Counting pairs by their shells: a lower bound on the ground-state energy of Te²⁸⁺

In Te²⁸⁺, 24 electrons move around a fixed nucleus of charge Z = 52. In atomic units their nonrelativistic Hamiltonian is H = Σ h_i + Σ 1/r_ij, with h = −½∇² − Z/r and the second sum over the 276 pairs. We bound the ground-state energy E in the continuum, by reducing H to a function of how many electrons are in each hydrogenic shell. Working is shown rounded, but the final bounds have been verified in exact and interval arithmetic. Bounds on E are rounded outwards, and the windows between them come from the printed numbers. Some other working uses unrounded values, so its last digits may not match, and a number printed as zero may only be small.

The shells K, L, M, N, O, … of h have n = 1, 2, 3, 4, 5, …, levels −1352/n², and room for 2n² electrons. An electron in the continuum has h ≥ 0, so it does no better than one in a high shell. Without any repulsion the lowest occupation is K²L⁸M¹⁴, with the energy −1352(2 + 8/4 + 14/9) = −7511. From above, the hydrogenic state 1s² 2s² 2p⁶ 3s² 3p⁶ 3d⁶ ⁵D adds a repulsion of 1506. Its orbitals do better with the separate charges 51.6 for 1s, 49.7 for 2s, 48 for 2p, 45.8 for 3s, 43.1 for 3p and 39 for 3d, made orthogonal in order of n, and give E ≤ −6128.

A constant repulsion for each type of pair
Name a pair's type A by its two shells, and let Π_A project on the antisymmetric pair states of that type. Let r_A be the largest eigenvalue of r₁₂ within A, and c_AB the norm of its block between A and B. If a state has parts a and b of those types, then with any positive weights y, 2|a||b| ≤ (y_B/y_A)|a|² + (y_A/y_B)|b|². So on any chosen set of types, the matrix of r₁₂ is at most Σ d_A Π_A, with d_A = r_A + Σ c_AB y_B/y_A summed over the other chosen types. Bazley's inequality says that 1/r₁₂ is at least the inverse of that matrix. So 1/r₁₂ ≥ Σ Π_A/d_A, and pairs of the other types keep no repulsion. Then E is at least the lowest energy of any occupation of the shells. Electrons beyond the shells of those types do best to fill the next shells in order, so we consider only occupations in which they do. Each type that we add raises the d of the others.

We quote r and c for Z = 1, rounded up, so that a pair's repulsion is Z/d. Roughly, r² is the sum of the two shells' mean square radii, and the root mean square radius of an s orbital is n√((5n² + 1)/2), or 1.73 for K, 6.48 for L, 14.4 for M and 25.5 for N. If only one occupation mattered, with p_A pairs of type A, the best y_A would be proportional to √p_A/d_A. For each try we optimize the weights against all occupations, to two digits and between 0.000001 and 1.

To choose which types to try at each step, we take the four lowest occupations, less any that lie above the lowest by more than 3% of the window between our two bounds. We rank the types that keep no repulsion in them by their total number of pairs divided by √(n⁴ + n′⁴), a rough measure of r for the shells n and n′. We try adding each of the top three, and the top two together, as far as there are that many. We stop when nothing is left to try, or when every try gains under 0.6% of the window (1.2% if it adds two types).

Start
Take the types that occur in K²L⁸M¹⁴.
type | r | c to the types above | y
KK | 2.19 | – | 0.42
KL | 6.27 | 0.64 | 0.89
LL | 9.71 | 0.25, 0.88 | 0.62
KM | 13.62 | 0.27, 1.82, 0.41 | 0.55
LM | 16.81 | 0.16, 0.42, 2.49, 0.71 | 1
MM | 23.32 | 0.05, 0.16, 1.26, 0.40, 2.76 | 0.64
The lowest occupation is K²L⁸M¹⁴, at −7511 + 52(1/4.73 + 16/8.90 + 28/16.82 + 28/18.99 + 112/20.95 + 91/29.45) = −6805. Next come K²L⁸M¹³N at −6787 and K²L⁸M¹²N² at −6768. In K²L⁸M¹⁴ the couplings cost most for LM, whose d is 16.81 + (0.16·0.42 + 0.42·0.89 + 2.49·0.62 + 0.71·0.55 + 2.76·0.64)/1 = 20.95.

Step 1
In K²L⁸M¹³N, the pairs that keep no repulsion are 2 KN, 8 LN and 13 MN.

When both of a type's shells are full, each of its pair states is occupied exactly once, so the mean eigenvalue of r₁₂ can replace the largest. That follows from keeping the block of r₁₂ as a matrix and using the convexity of 1/x. The means are 5.55 for KL and 7.72 for LL.

Some couplings are forbidden by the Pauli principle. In K²L⁸M¹⁴, a pair of type MM can't become LM. A pair's set of types may depend on the other electrons' shells, since those commute with everything that acts on the pair. So we can leave out any type for which they leave no room, and its coupling with it. An outer type then pays nothing for its coupling to a full inner shell, so the weights should fall steeply outwards, until an occupation with an inner hole comes down level with the lowest.
try | r | lowest occupations, within 2 | gain
add KN | 24.07 | K²L⁸M¹⁴ | 0
add LN | 26.99 | K²L⁸M¹⁴ | 0
add MN | 33.43 | K²L⁸M¹⁴ | 0
add LN and MN | 26.99 and 33.43 | K²L⁸M¹⁴ | 0
use the means | – | K²L⁸M¹⁴ | 21
drop the forbidden couplings | – | K²L⁷M¹⁵ and K²L⁸M¹⁴ | 206
So we drop the forbidden couplings. The weights become 1 for KK, 0.0045 for KL, 0.0000053 for LL, 0.0013 for KM, 0.0000031 for LM and 0.000001 for MM. The lowest occupation is K²L⁷M¹⁵, at −7323 + 52(1/2.19 + 14/6.80 + 21/11.40 + 30/19.92 + 105/21.96 + 105/31.88) = −6599. Next come K²L⁸M¹⁴ at −6598 and K²L⁸M¹³N at −6593. In K²L⁷M¹⁵ the couplings cost most for LM, whose d is 16.81 + (2.49·0.0000053 + 2.76·0.000001)/0.0000031 = 21.96.

Step 2
In K²L⁸M¹³N, the pairs that keep no repulsion are 2 KN, 8 LN and 13 MN.
try | r | lowest occupations, within 2 | gain
add KN | 24.07 | K²L⁷M¹⁵ and K²L⁸M¹⁴ | 0
add LN | 26.99 | K²L⁷M¹⁵ and K²L⁸M¹⁴ | −1
add MN | 33.43 | K²L⁸M¹⁴ and K²L⁷M¹⁵ | −1
add LN and MN | 26.99 and 33.43 | K²L⁸M¹⁴ and K²L⁷M¹⁵ | −1
use the means | – | K²L⁷M¹⁵ and K²L⁸M¹⁴ | 21
A negative gain comes only from our limits on the weights, since a new type with y → 0 would cost nothing. So we use the means. The weights become 1 for KK, 0.0033 for KL, 0.0000029 for LL, 0.0013 for KM, 0.0000022 for LM and 0.000001 for MM. The lowest occupation is K²L⁷M¹⁵, at −7323 + 52(1/2.19 + 14/6.99 + 21/12.03 + 30/18.24 + 105/21.35 + 105/29.39) = −6578. Next come K²L⁸M¹⁴ at −6577 and K²L⁸M¹³N at −6571. In K²L⁷M¹⁵ the couplings cost most for LM, whose d is 16.81 + (2.49·0.0000029 + 2.76·0.000001)/0.0000022 = 21.35.

Step 3
In K²L⁸M¹³N, the pairs that keep no repulsion are 2 KN, 8 LN and 13 MN.
try | r | lowest occupations, within 2 | gain
add KN | 24.07 | K²L⁷M¹⁵ and K²L⁸M¹⁴ | 0
add LN | 26.99 | K²L⁷M¹⁵ and K²L⁸M¹⁴ | −1
add MN | 33.43 | K²L⁷M¹⁵ and K²L⁸M¹⁴ | −1
add LN and MN | 26.99 and 33.43 | K²L⁷M¹⁵ and K²L⁸M¹⁴ | −1
Nothing here helps, so we stop.

The proof
These are the types that we have chosen.
type | r | c to the types above | y
KK | 2.19 | – | 1
KL | 6.27 | 0.64 | 0.0033
LL | 9.71 | 0.25, 0.88 | 0.0000029
KM | 13.62 | 0.27, 1.82, 0.41 | 0.0013
LM | 16.81 | 0.16, 0.42, 2.49, 0.71 | 0.0000022
MM | 23.32 | 0.05, 0.16, 1.26, 0.40, 2.76 | 0.000001
There are finitely many occupations to compare, and K²L⁷M¹⁵ is the lowest of them all. So −6578 ≤ E ≤ −6128, a window of 450.

Where the repulsion went
The hydrogenic state's repulsion is 1506. Replacing ⟨1/r₁₂⟩ by 1/⟨r₁₂⟩ in each of its pair states leaves 1223. Using one distance for each type leaves 1019. Paying for the couplings leaves 934.

A second case, with the same method and notation
In I²⁸⁺, 25 electrons move around a fixed nucleus of charge Z = 53. In atomic units their nonrelativistic Hamiltonian is H = Σ h_i + Σ 1/r_ij, with h = −½∇² − Z/r and the second sum over the 300 pairs. We bound the ground-state energy E in the continuum, by reducing H to a function of how many electrons are in each hydrogenic shell.

The shells K, L, M, N, O, … of h have n = 1, 2, 3, 4, 5, …, levels −1404.5/n², and room for 2n² electrons. Without any repulsion the lowest occupation is K²L⁸M¹⁵, with the energy −1404.5(2 + 8/4 + 15/9) = −7959. From above, the hydrogenic state 1s² 2s² 2p⁶ 3s² 3p⁶ 3d⁷ ⁴F adds a repulsion of 1647. Its orbitals do better with the separate charges 52.6 for 1s, 50.7 for 2s, 48.9 for 2p, 46.6 for 3s, 43.9 for 3p and 39.6 for 3d, made orthogonal in order of n, and give E ≤ −6450.

We quote r and c for Z = 1, rounded up, so that a pair's repulsion is Z/d. Roughly, r² is the sum of the two shells' mean square radii, and the root mean square radius of an s orbital is n√((5n² + 1)/2), or 1.73 for K, 6.48 for L, 14.4 for M and 25.5 for N.

Start
Take the types that occur in K²L⁸M¹⁵.
type | r | c to the types above | y
KK | 2.19 | – | 0.4
KL | 6.27 | 0.64 | 0.85
LL | 9.71 | 0.25, 0.88 | 0.59
KM | 13.62 | 0.27, 1.82, 0.41 | 0.56
LM | 16.81 | 0.16, 0.42, 2.49, 0.71 | 1
MM | 23.32 | 0.05, 0.16, 1.26, 0.40, 2.76 | 0.67
The lowest occupation is K²L⁸M¹⁵, at −7959 + 53(1/4.78 + 16/9.00 + 28/17.19 + 30/18.75 + 120/20.95 + 105/29.12) = −7188. Next come K²L⁸M¹⁴N at −7171 and K²L⁸M¹³N² at −7152. In K²L⁸M¹⁵ the couplings cost most for LM, whose d is 16.81 + (0.16·0.4 + 0.42·0.85 + 2.49·0.59 + 0.71·0.56 + 2.76·0.67)/1 = 20.95.

Step 1
In K²L⁸M¹⁴N, the pairs that keep no repulsion are 2 KN, 8 LN and 14 MN.

When both of a type's shells are full, each of its pair states is occupied exactly once, so the mean eigenvalue of r₁₂ can replace the largest. The means are 5.55 for KL and 7.72 for LL.

Some couplings are forbidden by the Pauli principle. In K²L⁸M¹⁵, a pair of type MM can't become LM.
try | r | lowest occupations, within 2 | gain
add KN | 24.07 | K²L⁸M¹⁵ | 0
add LN | 26.99 | K²L⁸M¹⁵ | 0
add MN | 33.43 | K²L⁸M¹⁵ | 0
add LN and MN | 26.99 and 33.43 | K²L⁸M¹⁵ | 0
use the means | – | K²L⁸M¹⁵ | 21
drop the forbidden couplings | – | K²L⁷M¹⁶ and K²L⁸M¹⁵ | 218
So we drop the forbidden couplings. The weights become 1 for KK, 0.0043 for KL, 0.0000045 for LL, 0.0014 for KM, 0.0000029 for LM and 0.000001 for MM. The lowest occupation is K²L⁷M¹⁶, at −7764 + 53(1/2.19 + 14/6.86 + 21/11.59 + 32/19.21 + 112/21.63 + 120/31.32) = −6970. Next come K²L⁸M¹⁵ at −6970 and K²L⁸M¹⁴N at −6965. In K²L⁷M¹⁶ the couplings cost most for LM, whose d is 16.81 + (2.49·0.0000045 + 2.76·0.000001)/0.0000029 = 21.63.

Step 2
In K²L⁸M¹⁴N, the pairs that keep no repulsion are 2 KN, 8 LN and 14 MN.
try | r | lowest occupations, within 2 | gain
add KN | 24.07 | K²L⁸M¹⁵ and K²L⁷M¹⁶ | 0
add LN | 26.99 | K²L⁸M¹⁵ and K²L⁷M¹⁶ | −1
add MN | 33.43 | K²L⁸M¹⁵ and K²L⁷M¹⁶ | −1
add LN and MN | 26.99 and 33.43 | K²L⁷M¹⁶ and K²L⁸M¹⁵ | −1
use the means | – | K²L⁷M¹⁶ and K²L⁸M¹⁵ | 20
A negative gain comes only from our limits on the weights, since a new type with y → 0 would cost nothing. So we use the means. The weights become 1 for KK, 0.0032 for KL, 0.0000026 for LL, 0.0014 for KM, 0.0000021 for LM and 0.000001 for MM. The lowest occupation is K²L⁷M¹⁶, at −7764 + 53(1/2.19 + 14/7.07 + 21/12.21 + 32/17.78 + 112/21.21 + 120/29.12) = −6950. Next come K²L⁸M¹⁵ at −6949 and K²L⁸M¹⁴N at −6944. In K²L⁷M¹⁶ the couplings cost most for LM, whose d is 16.81 + (2.49·0.0000026 + 2.76·0.000001)/0.0000021 = 21.21.

Step 3
In K²L⁸M¹⁴N, the pairs that keep no repulsion are 2 KN, 8 LN and 14 MN.
try | r | lowest occupations, within 2 | gain
add KN | 24.07 | K²L⁷M¹⁶ and K²L⁸M¹⁵ | 0
add LN | 26.99 | K²L⁷M¹⁶ and K²L⁸M¹⁵ | −1
add MN | 33.43 | K²L⁷M¹⁶ and K²L⁸M¹⁵ | −1
add LN and MN | 26.99 and 33.43 | K²L⁸M¹⁵ and K²L⁷M¹⁶ | −1
Nothing here helps, so we stop.

The proof
These are the types that we have chosen.
type | r | c to the types above | y
KK | 2.19 | – | 1
KL | 6.27 | 0.64 | 0.0032
LL | 9.71 | 0.25, 0.88 | 0.0000026
KM | 13.62 | 0.27, 1.82, 0.41 | 0.0014
LM | 16.81 | 0.16, 0.42, 2.49, 0.71 | 0.0000021
MM | 23.32 | 0.05, 0.16, 1.26, 0.40, 2.76 | 0.000001
There are finitely many occupations to compare, and K²L⁷M¹⁶ is the lowest of them all. So −6950 ≤ E ≤ −6450, a window of 500.

Where the repulsion went
The hydrogenic state's repulsion is 1647. Replacing ⟨1/r₁₂⟩ by 1/⟨r₁₂⟩ in each of its pair states leaves 1340. Using one distance for each type leaves 1103. Paying for the couplings leaves 1009.

A third case, with the same method and notation
In I¹⁸⁺, 35 electrons move around a fixed nucleus of charge Z = 53. In atomic units their nonrelativistic Hamiltonian is H = Σ h_i + Σ 1/r_ij, with h = −½∇² − Z/r and the second sum over the 595 pairs. We bound the ground-state energy E in the continuum, by reducing H to a function of how many electrons are in each hydrogenic shell.

The shells K, L, M, N, O, … of h have n = 1, 2, 3, 4, 5, …, levels −1404.5/n², and room for 2n² electrons. Without any repulsion the lowest occupation is K²L⁸M¹⁸N⁷, with the energy −1404.5(2 + 8/4 + 18/9 + 7/16) = −9041. From above, the hydrogenic state 1s² 2s² 2p⁶ 3s² 3p⁶ 3d¹⁰ 4s² 4p⁵ ²P° adds a repulsion of 2569. Its orbitals do better with the separate charges 52.5 for 1s, 50.6 for 2s, 48.8 for 2p, 46.8 for 3s, 43.7 for 3p, 37.9 for 3d, 41 for 4s and 37.4 for 4p, made orthogonal in order of n, and give E ≤ −6763.

We quote r and c for Z = 1, rounded up, so that a pair's repulsion is Z/d. Roughly, r² is the sum of the two shells' mean square radii, and the root mean square radius of an s orbital is n√((5n² + 1)/2), or 1.73 for K, 6.48 for L, 14.4 for M, 25.5 for N and 39.7 for O.

Start
Take the types that occur in K²L⁸M¹⁸N⁷.
type | r | c to the types above | y
KK | 2.19 | – | 0.37
KL | 6.27 | 0.64 | 0.8
LL | 9.71 | 0.25, 0.88 | 0.5
KM | 13.62 | 0.27, 1.82, 0.41 | 0.57
LM | 16.81 | 0.16, 0.42, 2.49, 0.71 | 1
MM | 23.32 | 0.05, 0.16, 1.26, 0.40, 2.76 | 0.71
KN | 24.07 | 0.17, 0.77, 0.20, 3.78, 0.36, 0.16 | 0.14
LN | 26.99 | 0.10, 0.24, 1.05, 0.44, 3.80, 1.84, 0.73 | 0.25
MN | 33.43 | 0.05, 0.12, 0.78, 0.21, 1.65, 5.37, 0.30, 2.25 | 0.42
NN | 42.95 | 0.02, 0.05, 0.26, 0.11, 0.64, 3.13, 0.25, 1.17, 5.63 | 0.066
The lowest occupation is K²L⁸M¹⁸N⁷, at −9041 + 53(1/5.05 + 16/9.36 + 28/19.81 + 36/19.74 + 144/22.55 + 153/32.77 + 14/50.73 + 56/55.93 + 126/50.25 + 21/130.75) = −7974. Next come K²L⁸M¹⁸N⁶O at −7973 and K²L⁸M¹⁸N⁵O² at −7972. In K²L⁸M¹⁸N⁷ the couplings cost most for LM, whose d is 16.81 + (0.16·0.37 + 0.42·0.8 + 2.49·0.5 + 0.71·0.57 + 2.76·0.71 + 0.36·0.14 + 3.80·0.25 + 1.65·0.42 + 0.64·0.066)/1 = 22.55.

Step 1
In K²L⁸M¹⁸N⁶O, the pairs that keep no repulsion are 2 KO, 8 LO, 18 MO and 6 NO.

When both of a type's shells are full, each of its pair states is occupied exactly once, so the mean eigenvalue of r₁₂ can replace the largest. The means are 5.55 for KL, 7.72 for LL, 11.62 for KM, 12.74 for LM and 16.51 for MM.

Some couplings are forbidden by the Pauli principle. In K²L⁸M¹⁸N⁷, a pair of type NN can't become MN.
try | r | lowest occupations, within 3 | gain
add LO | 40.34 | K²L⁸M¹⁸N⁷, K²L⁸M¹⁸N⁶O, K²L⁸M¹⁸N⁵O² and 1 more | 0
add MO | 46.49 | K²L⁸M¹⁸N⁷, K²L⁸M¹⁸N⁶O, K²L⁸M¹⁸N⁵O² and 1 more | 0
add NO | 56.08 | K²L⁸M¹⁸N⁷, K²L⁸M¹⁸N⁶O, K²L⁸M¹⁸N⁵O² and 1 more | 0
add LO and MO | 40.34 and 46.49 | K²L⁸M¹⁸N⁷, K²L⁸M¹⁸N⁶O, K²L⁸M¹⁸N⁵O² and 1 more | 0
use the means | – | K²L⁸M¹⁷N⁷O, K²L⁸M¹⁷N⁸, K²L⁸M¹⁷N⁶O² and 2 more | 59
drop the forbidden couplings | – | K²L⁷M¹⁷N⁹, K²L⁸M¹⁷N³O⁵, K²L⁸M¹⁷N²O⁶ and 4 more | 309
So we drop the forbidden couplings. The weights become 1 for KK, 0.015 for KL, 0.000044 for LL, 0.0047 for KM, 0.00003 for LM, 0.000013 for MM, 0.00081 for KN, 0.0000058 for LN, 0.0000055 for MN and 0.000001 for NN. The lowest occupation is K²L⁷M¹⁷N⁹, at −8710 + 53(1/2.20 + 14/6.89 + 21/11.65 + 34/20.09 + 119/22.72 + 136/33.02 + 18/60.28 + 63/56.95 + 153/58.52 + 36/99.90) = −7665. Next come K²L⁸M¹⁷N³O⁵ at −7665 and K²L⁸M¹⁷N²O⁶ at −7665. In K²L⁷M¹⁷N⁹ the couplings cost most for MN, whose d is 33.43 + (1.65·0.00003 + 5.37·0.000013 + 2.25·0.0000058 + 5.63·0.000001)/0.0000055 = 58.52.

Step 2
In K²L⁸M¹⁷N³O⁵, the pairs that keep no repulsion are 10 KO, 40 LO, 85 MO, 15 NO and 10 OO.
try | r | lowest occupations, within 3 | gain
add LO | 40.34 | K²L⁸M¹⁷N⁵O³, K²L⁸M¹⁷N⁶O², K²L⁷M¹⁷N⁹ and 4 more | 7
add MO | 46.49 | K²L⁸M¹⁷N⁷O, K²L⁸M¹⁷N⁶O², K²L⁷M¹⁷N⁹ and 3 more | 9
add NO | 56.08 | K²L⁷M¹⁷N⁹, K²L⁸M¹⁷O⁸, K²L⁸M¹⁷NO⁷ and 7 more | 2
add LO and MO | 40.34 and 46.49 | K²L⁸M¹⁷N⁷O, K²L⁷M¹⁷N⁹, K²L⁸M¹⁷N⁶O² and 3 more | 9
use the means | – | K²L⁷M¹⁷N⁹, K²L⁸M¹⁷N²O⁶, K²L⁸M¹⁷NO⁷ and 4 more | 23
So we use the means. The weights become 1 for KK, 0.011 for KL, 0.000025 for LL, 0.0042 for KM, 0.000018 for LM, 0.00001 for MM, 0.00079 for KN, 0.0000038 for LN, 0.0000046 for MN and 0.000001 for NN. The lowest occupation is K²L⁷M¹⁷N⁹, at −8710 + 53(1/2.20 + 14/7.02 + 21/11.82 + 34/19.10 + 119/23.06 + 136/31.77 + 18/54.90 + 63/54.93 + 153/54.64 + 36/84.81) = −7642. Next come K²L⁸M¹⁷N²O⁶ at −7642 and K²L⁸M¹⁷NO⁷ at −7642. In K²L⁷M¹⁷N⁹ the couplings cost most for LM, whose d is 16.81 + (2.49·0.000025 + 2.76·0.00001 + 3.80·0.0000038 + 1.65·0.0000046 + 0.64·0.000001)/0.000018 = 23.06.

Step 3
In K²L⁸M¹⁷N²O⁶, the pairs that keep no repulsion are 12 KO, 48 LO, 102 MO, 12 NO and 15 OO.
try | r | lowest occupations, within 3 | gain
add KO | 37.54 | K²L⁷M¹⁷N⁹, K²L⁸M¹⁷N³O⁵, K²L⁸M¹⁷N⁴O⁴ and 4 more | 2
add LO | 40.34 | K²L⁷M¹⁷N⁹, K²L⁸M¹⁷N⁵O³, K²L⁸M¹⁷N⁶O² and 3 more | 5
add MO | 46.49 | K²L⁷M¹⁷N⁹, K²L⁸M¹⁷N⁶O², K²L⁸M¹⁷N⁵O³ and 3 more | 7
add LO and MO | 40.34 and 46.49 | K²L⁷M¹⁷N⁹, K²L⁸M¹⁷N⁶O², K²L⁸M¹⁷N⁷O and 3 more | 7
Going by the gain for each type added, we add MO. Of the chosen types, it couples most to MN (c = 6.73) and NN (c = 4.39). The weights become 1 for KK, 0.015 for KL, 0.00005 for LL, 0.006 for KM, 0.000038 for LM, 0.000021 for MM, 0.0016 for KN, 0.000011 for LN, 0.000012 for MN, 0.0000026 for NN and 0.0000011 for MO. The lowest occupation is K²L⁷M¹⁷N⁹, at −8710 + 53(1/2.20 + 14/7.08 + 21/12.04 + 34/19.19 + 119/23.30 + 136/32.85 + 18/45.48 + 63/47.80 + 153/51.95 + 36/85.10) = −7635. Next come K²L⁸M¹⁷N⁶O² at −7635 and K²L⁸M¹⁷N⁵O³ at −7635.

Step 4
In K²L⁸M¹⁷N⁶O², the pairs that keep no repulsion are 4 KO, 16 LO, 12 NO and 1 OO.
try | r | lowest occupations, within 3 | gain
add KO | 37.54 | K²L⁸M¹⁷N⁶O², K²L⁷M¹⁷N⁹, K²L⁸M¹⁷N⁵O³ and 4 more | 0
add LO | 40.34 | K²L⁷M¹⁷N⁹, K²L⁸M¹⁷N⁶O², K²L⁸M¹⁷N⁷O and 3 more | 0
add NO | 56.08 | K²L⁸M¹⁷N⁵O³, K²L⁷M¹⁷N⁹, K²L⁸M¹⁷N⁶O² and 5 more | 0
add LO and NO | 40.34 and 56.08 | K²L⁷M¹⁷N⁹, K²L⁸M¹⁷N⁶O², K²L⁸M¹⁷N⁷O and 4 more | 0
The gain is small, so we stop.

The proof
These are the types that we have chosen.
type | r | c to the types above | y
KK | 2.19 | – | 1
KL | 6.27 | 0.64 | 0.015
LL | 9.71 | 0.25, 0.88 | 0.00005
KM | 13.62 | 0.27, 1.82, 0.41 | 0.006
LM | 16.81 | 0.16, 0.42, 2.49, 0.71 | 0.000038
MM | 23.32 | 0.05, 0.16, 1.26, 0.40, 2.76 | 0.000021
KN | 24.07 | 0.17, 0.77, 0.20, 3.78, 0.36, 0.16 | 0.0016
LN | 26.99 | 0.10, 0.24, 1.05, 0.44, 3.80, 1.84, 0.73 | 0.000011
MN | 33.43 | 0.05, 0.12, 0.78, 0.21, 1.65, 5.37, 0.30, 2.25 | 0.000012
NN | 42.95 | 0.02, 0.05, 0.26, 0.11, 0.64, 3.13, 0.25, 1.17, 5.63 | 0.0000026
MO | 46.49 | 0.03, 0.09, 0.47, 0.14, 0.90, 2.18, 0.19, 1.77, 6.73, 4.39 | 0.0000011
There are finitely many occupations to compare, and K²L⁷M¹⁷N⁹ is the lowest of them all. So −7636 ≤ E ≤ −6763, a window of 873.

Where the repulsion went
The hydrogenic state's repulsion is 2569. Replacing ⟨1/r₁₂⟩ by 1/⟨r₁₂⟩ in each of its pair states leaves 2086. Using one distance for each type leaves 1990. Paying for the couplings leaves 1800. The occupation K²L⁷M¹⁷N⁹ then lies another 394 below K²L⁸M¹⁸N⁷.

A fourth case, with the same method and notation
In Te¹⁶⁺, 36 electrons move around a fixed nucleus of charge Z = 52. In atomic units their nonrelativistic Hamiltonian is H = Σ h_i + Σ 1/r_ij, with h = −½∇² − Z/r and the second sum over the 630 pairs. We bound the ground-state energy E in the continuum, by reducing H to a function of how many electrons are in each hydrogenic shell.

The shells K, L, M, N, O, … of h have n = 1, 2, 3, 4, 5, …, levels −1352/n², and room for 2n² electrons. Without any repulsion the lowest occupation is K²L⁸M¹⁸N⁸, with the energy −1352(2 + 8/4 + 18/9 + 8/16) = −8788. From above, the hydrogenic state 1s² 2s² 2p⁶ 3s² 3p⁶ 3d¹⁰ 4s² 4p⁶ ¹S adds a repulsion of 2608. Its orbitals do better with the separate charges 51.5 for 1s, 49.6 for 2s, 47.8 for 2p, 45.7 for 3s, 42.8 for 3p, 36.9 for 3d, 39.9 for 4s and 36.3 for 4p, made orthogonal in order of n, and give E ≤ −6489.

Start
Take the types that occur in K²L⁸M¹⁸N⁸.
type | r | c to the types above | y
KK | 2.19 | – | 0.37
KL | 6.27 | 0.64 | 0.8
LL | 9.71 | 0.25, 0.88 | 0.5
KM | 13.62 | 0.27, 1.82, 0.41 | 0.57
LM | 16.81 | 0.16, 0.42, 2.49, 0.71 | 1
MM | 23.32 | 0.05, 0.16, 1.26, 0.40, 2.76 | 0.71
KN | 24.07 | 0.17, 0.77, 0.20, 3.78, 0.36, 0.16 | 0.13
LN | 26.99 | 0.10, 0.24, 1.05, 0.44, 3.80, 1.84, 0.73 | 0.25
MN | 33.43 | 0.05, 0.12, 0.78, 0.21, 1.65, 5.37, 0.30, 2.25 | 0.42
NN | 42.95 | 0.02, 0.05, 0.26, 0.11, 0.64, 3.13, 0.25, 1.17, 5.63 | 0.065
The occupation K²L⁸M¹⁸N⁸ now has the energy −8788 + 52(1/5.04 + 16/9.35 + 28/19.81 + 36/19.68 + 144/22.55 + 153/32.76 + 16/52.78 + 64/55.90 + 144/50.23 + 28/132.06) = −7710. The lowest occupation is K²L⁸M¹⁸N⁷O, at −8758 + 52(1/5.04 + 16/9.35 + 28/19.81 + 36/19.68 + 144/22.55 + 153/32.76 + 14/52.78 + 56/55.90 + 126/50.23 + 21/132.06) = −7710. Next come K²L⁸M¹⁸N⁶O² at −7710 and K²L⁸M¹⁸N⁸ at −7710. In K²L⁸M¹⁸N⁷O the couplings cost most for LM, whose d is 16.81 + (0.16·0.37 + 0.42·0.8 + 2.49·0.5 + 0.71·0.57 + 2.76·0.71 + 0.36·0.13 + 3.80·0.25 + 1.65·0.42 + 0.64·0.065)/1 = 22.55.

Step 1
In K²L⁸M¹⁸N⁷O, the pairs that keep no repulsion are 2 KO, 8 LO, 18 MO and 7 NO.

When both of a type's shells are full, each of its pair states is occupied exactly once, so the mean eigenvalue of r₁₂ can replace the largest. The means are 5.55 for KL, 7.72 for LL, 11.62 for KM, 12.74 for LM and 16.51 for MM.

Some couplings are forbidden by the Pauli principle. In K²L⁸M¹⁸N⁸, a pair of type NN can't become MN.
try | r | lowest occupations, within 3 | gain
add LO | 40.34 | K²L⁸M¹⁸N⁷O, K²L⁸M¹⁸N⁸, K²L⁸M¹⁸N⁶O² and 2 more | 0
add MO | 46.49 | K²L⁸M¹⁸N⁷O, K²L⁸M¹⁸N⁸, K²L⁸M¹⁸N⁶O² and 2 more | 0
add NO | 56.08 | K²L⁸M¹⁸N⁸, K²L⁸M¹⁸N⁷O, K²L⁸M¹⁸N⁶O² and 3 more | 0
add LO and MO | 40.34 and 46.49 | K²L⁸M¹⁸N⁷O, K²L⁸M¹⁸N⁸, K²L⁸M¹⁸N⁶O² and 2 more | 0
use the means | – | K²L⁸M¹⁷N⁷O², K²L⁸M¹⁷N⁸O, K²L⁸M¹⁷N⁶O³ and 3 more | 56
drop the forbidden couplings | – | K²L⁸M¹⁷N³O⁶, K²L⁷M¹⁷N¹⁰, K²L⁸M¹⁷N²O⁷ and 5 more | 297
So we drop the forbidden couplings. The weights become 1 for KK, 0.013 for KL, 0.000035 for LL, 0.0043 for KM, 0.000024 for LM, 0.000011 for MM, 0.0007 for KN, 0.0000043 for LN, 0.0000044 for MN and 0.000001 for NN. The lowest occupation is K²L⁸M¹⁷N³O⁶, at −8540 + 52(1/2.19 + 16/6.91 + 28/11.65 + 34/14.24 + 136/19.09 + 136/25.75 + 6/47.29 + 24/50.77 + 51/48.13 + 3/67.72) = −7413. Next come K²L⁷M¹⁷N¹⁰ at −7413 and K²L⁸M¹⁷N²O⁷ at −7413. In K²L⁸M¹⁷N³O⁶ the couplings cost most for LM, whose d is 16.81 + (2.76·0.000011 + 3.80·0.0000043 + 1.65·0.0000044 + 0.64·0.000001)/0.000024 = 19.09.

Step 2
In K²L⁸M¹⁷N³O⁶, the pairs that keep no repulsion are 12 KO, 48 LO, 102 MO, 18 NO and 15 OO.
try | r | lowest occupations, within 3 | gain
add LO | 40.34 | K²L⁸M¹⁷N⁶O³, K²L⁷M¹⁷N¹⁰, K²L⁸M¹⁷N⁵O⁴ and 5 more | 11
add MO | 46.49 | K²L⁷M¹⁷N¹⁰, K²L⁸M¹⁷N⁷O², K²L⁸M¹⁷N⁶O³ and 4 more | 15
add NO | 56.08 | K²L⁸M¹⁷O⁹, K²L⁸M¹⁷NO⁸, K²L⁸M¹⁷N²O⁷ and 7 more | 1
add LO and MO | 40.34 and 46.49 | K²L⁷M¹⁷N¹⁰, K²L⁸M¹⁷N⁷O², K²L⁸M¹⁷N⁸O and 3 more | 15
use the means | – | K²L⁷M¹⁷N¹⁰, K²L⁸M¹⁷NO⁸, K²L⁷M¹⁷N⁹O and 7 more | 23
So we use the means. The weights become 1 for KK, 0.0081 for KL, 0.00002 for LL, 0.003 for KM, 0.000015 for LM, 0.0000084 for MM, 0.0006 for KN, 0.000003 for LN, 0.0000037 for MN and 0.000001 for NN. The lowest occupation is K²L⁷M¹⁷N¹⁰, at −8469 + 52(1/2.20 + 14/7.00 + 21/11.89 + 34/19.30 + 119/22.89 + 136/31.64 + 20/53.38 + 70/56.16 + 170/55.66 + 45/76.89) = −7390. Next come K²L⁸M¹⁷NO⁸ at −7390 and K²L⁷M¹⁷N⁹O at −7390. In K²L⁷M¹⁷N¹⁰ the couplings cost most for MN, whose d is 33.43 + (1.65·0.000015 + 5.37·0.0000084 + 2.25·0.000003 + 5.63·0.000001)/0.0000037 = 55.66.

Step 3
In K²L⁸M¹⁷NO⁸, the pairs that keep no repulsion are 16 KO, 64 LO, 136 MO, 8 NO and 28 OO.
try | r | lowest occupations, within 3 | gain
add LO | 40.34 | K²L⁸M¹⁷N⁵O⁴, K²L⁷M¹⁷N¹⁰, K²L⁸M¹⁷N⁴O⁵ and 6 more | 8
add MO | 46.49 | K²L⁷M¹⁷N¹⁰, K²L⁸M¹⁷N⁶O³, K²L⁸M¹⁷N⁵O⁴ and 4 more | 12
add OO | 68.59 | K²L⁷M¹⁷N⁹O, K²L⁸M¹⁷N³O⁶, K²L⁸M¹⁷N⁴O⁵ and 5 more | 4
add LO and MO | 40.34 and 46.49 | K²L⁷M¹⁷N¹⁰, K²L⁸M¹⁷N⁶O³, K²L⁸M¹⁷N⁷O² and 5 more | 12
Going by the gain for each type added, we add MO. Of the chosen types, it couples most to MN (c = 6.73) and NN (c = 4.39). The weights become 1 for KK, 0.012 for KL, 0.000031 for LL, 0.0049 for KM, 0.000024 for LM, 0.000014 for MM, 0.0015 for KN, 0.0000076 for LN, 0.0000082 for MN, 0.000002 for NN and 0.000001 for MO. The lowest occupation is K²L⁷M¹⁷N¹⁰, at −8469 + 52(1/2.20 + 14/7.11 + 21/12.13 + 34/19.24 + 119/23.49 + 136/32.80 + 20/42.59 + 70/46.24 + 170/51.71 + 45/80.35) = −7379. Next come K²L⁸M¹⁷N⁶O³ at −7379 and K²L⁸M¹⁷N⁵O⁴ at −7378.

Step 4
In K²L⁸M¹⁷N⁶O³, the pairs that keep no repulsion are 6 KO, 24 LO, 18 NO and 3 OO.
try | r | lowest occupations, within 3 | gain
add KO | 37.54 | K²L⁸M¹⁷N⁶O³, K²L⁷M¹⁷N¹⁰, K²L⁸M¹⁷N⁷O² and 5 more | 0
add LO | 40.34 | K²L⁷M¹⁷N¹⁰, K²L⁸M¹⁷N⁶O³, K²L⁸M¹⁷N⁷O² and 5 more | 0
add NO | 56.08 | K²L⁸M¹⁷N⁷O², K²L⁸M¹⁷N⁶O³, K²L⁷M¹⁷N¹⁰ and 5 more | 0
add LO and NO | 40.34 and 56.08 | K²L⁸M¹⁷N⁶O³, K²L⁸M¹⁷N⁷O², K²L⁷M¹⁷N¹⁰ and 5 more | 0
The gain is small, so we stop.

The proof
These are the types that we have chosen.
type | r | c to the types above | y
KK | 2.19 | – | 1
KL | 6.27 | 0.64 | 0.012
LL | 9.71 | 0.25, 0.88 | 0.000031
KM | 13.62 | 0.27, 1.82, 0.41 | 0.0049
LM | 16.81 | 0.16, 0.42, 2.49, 0.71 | 0.000024
MM | 23.32 | 0.05, 0.16, 1.26, 0.40, 2.76 | 0.000014
KN | 24.07 | 0.17, 0.77, 0.20, 3.78, 0.36, 0.16 | 0.0015
LN | 26.99 | 0.10, 0.24, 1.05, 0.44, 3.80, 1.84, 0.73 | 0.0000076
MN | 33.43 | 0.05, 0.12, 0.78, 0.21, 1.65, 5.37, 0.30, 2.25 | 0.0000082
NN | 42.95 | 0.02, 0.05, 0.26, 0.11, 0.64, 3.13, 0.25, 1.17, 5.63 | 0.000002
MO | 46.49 | 0.03, 0.09, 0.47, 0.14, 0.90, 2.18, 0.19, 1.77, 6.73, 4.39 | 0.000001
There are finitely many occupations to compare, and K²L⁷M¹⁷N¹⁰ is the lowest of them all. So −7379 ≤ E ≤ −6489, a window of 890.

Where the repulsion went
The hydrogenic state's repulsion is 2608. Replacing ⟨1/r₁₂⟩ by 1/⟨r₁₂⟩ in each of its pair states leaves 2116. Using one distance for each type leaves 2009. Paying for the couplings leaves 1806. The occupation K²L⁷M¹⁷N¹⁰ then lies another 397 below K²L⁸M¹⁸N⁸.